Anticommutators of three-fermion operators for the Hubbard model on an infinite decorated chain of three sites per cell

The number of electrons is free. h is the hopping below for each spin, plus U(n↑ − ½)(n↓ − ½) on each site of one cell. H is the sum of h over all shifts of the site numbers by multiples of 3. Enclose the ground-state energy per cell, e₀, for
  (a) the hopping (−3c₁†c₂ − c₂†c₃ − c₃†c₄ − 3c₃†c₆ + h.c.), with U = 8, 8, 24 site by site
  (b) the hopping (−4c₁†c₂ − 4c₂†c₃ − 2c₃†c₄ − 3c₃†c₆ + h.c.), with U = 24, 24, 8 site by site
  (c) the hopping (−4c₁†c₂ − c₂†c₃ − 4c₃†c₄ − c₃†c₆ + h.c.), with U = 24, 16, 16 site by site
  (d) the hopping (−3c₁†c₂ − 4c₂†c₃ − 4c₃†c₄ − 2c₃†c₆ + h.c.), with U = 32

Bounds are rounded outwards (lower ones down, upper ones up). Percentages come from the rounded numbers as printed.

(a) For the annihilator χ of one site and spin, let ζ = 2n − 1 for the opposite spin there. Let η be (U/8)ζχ plus each neighbour's annihilator times a share of that bond's hopping. Then η†η + ηη† is the number r², the sum of the squared coefficients. With A = rχ + η and B = rχ − η, A†A + BB† = 2r(r + K), where K is the site's shares of the bonds plus half its interaction. So K ≥ −r. Take, for one translate of each site,
  at c₄, η = ζc₄ − (1/2)c₃ − (3/2)c₅, r² = 1 + 1/4 + 9/4 = 7/2
  at c₂, η = ζc₂ − (3/2)c₁ − (1/2)c₃, r² = 1 + 9/4 + 1/4 = 7/2
  at c₆, η = 3ζc₆ − (3/2)c₃ − (1/2)c₅ − (1/2)c₇ − (3/2)c₉, r² = 9 + 9/4 + 1/4 + 1/4 + 9/4 = 14
Each bond's two shares add up to its hopping, so H is the sum of the K over sites and spins, and e₀ ≥ −2(√14/2 + √14/2 + √14) = −4√14 ≥ −14.9667.

For an upper bound, use a product of dimers, between which hopping has mean 0. A dimer with hopping t and repulsions U and U′ has the ground-state energy −√(4t² + (U + U′)²/16), and a lone electron has −U/4. Take the dimers 1–2, 4–5 and 6–9, repeated every six sites. Averaging over two cells, e₀ ≤ (−√(36 + 16) − √(36 + 16) − √(36 + 144))/2 = −3√5 − 2√13 ≤ −13.9193.

Hence −14.9667 ≤ e₀ ≤ −13.9193, a gap of 27% of the trial energy's depth below the level of separate atoms (at −10).

(b) Take, for one translate of each site,
  at c₄, η = 3ζc₄ − c₃ − 2c₅, r² = 9 + 1 + 4 = 14
  at c₂, η = 3ζc₂ − 2c₁ − (5/2)c₃, r² = 9 + 4 + 25/4 = 77/4
  at c₆, η = ζc₆ − (3/2)c₃ − (3/2)c₅ − c₇ − (3/2)c₉, r² = 1 + 9/4 + 9/4 + 1 + 9/4 = 35/4
So e₀ ≥ −2(√14 + √77/2 + √35/2) = −2√14 − √35 − √77 ≥ −22.1744.

Take the dimers 1–2, 4–5 and 6–9, repeated every six sites. Averaging over two cells, e₀ ≤ (−√(64 + 144) − √(64 + 144) − √(36 + 16))/2 = −5√13 ≤ −18.0277.

Hence −22.1744 ≤ e₀ ≤ −18.0277, a gap of 103% of the trial energy's depth below the level of separate atoms (at −14).

(c) Take, for one translate of each site,
  at c₄, η = 3ζc₄ − (5/2)c₃ − (5/2)c₅, r² = 9 + 25/4 + 25/4 = 43/2
  at c₂, η = 2ζc₂ − (3/2)c₁ − (1/2)c₃, r² = 4 + 9/4 + 1/4 = 13/2
  at c₆, η = 2ζc₆ − (1/2)c₃ − (1/2)c₅ − (3/2)c₇ − (1/2)c₉, r² = 4 + 1/4 + 1/4 + 9/4 + 1/4 = 7
So e₀ ≥ −2(√86/2 + √26/2 + √7) = −2√7 − √26 − √86 ≥ −19.6642.

Take the dimers 2–3, 4–5 and 6–7, repeated every six sites. Averaging over two cells, e₀ ≤ (−√(4 + 64) − √(64 + 100) − √(64 + 100))/2 = −√17 − 2√41 ≤ −16.9293.

Hence −19.6642 ≤ e₀ ≤ −16.9293, a gap of 93% of the trial energy's depth below the level of separate atoms (at −14).

(d) Take, for one translate of each site,
  at c₄, η = 4ζc₄ − 2c₃ − (3/2)c₅, r² = 16 + 4 + 9/4 = 89/4
  at c₂, η = 4ζc₂ − (3/2)c₁ − 2c₃, r² = 16 + 9/4 + 4 = 89/4
  at c₆, η = 4ζc₆ − c₃ − 2c₅ − 2c₇ − c₉, r² = 16 + 1 + 4 + 4 + 1 = 26
So e₀ ≥ −2(√89/2 + √89/2 + √26) = −2√26 − 2√89 ≥ −29.0661.

Take the dimers 1–2, 3–4 and 5–6, repeated every six sites. Averaging over two cells, e₀ ≤ (−√(36 + 256) − √(64 + 256) − √(64 + 256))/2 = −8√5 − √73 ≤ −26.4325.

Hence −29.0661 ≤ e₀ ≤ −26.4325, a gap of 108% of the trial energy's depth below the level of separate atoms (at −24).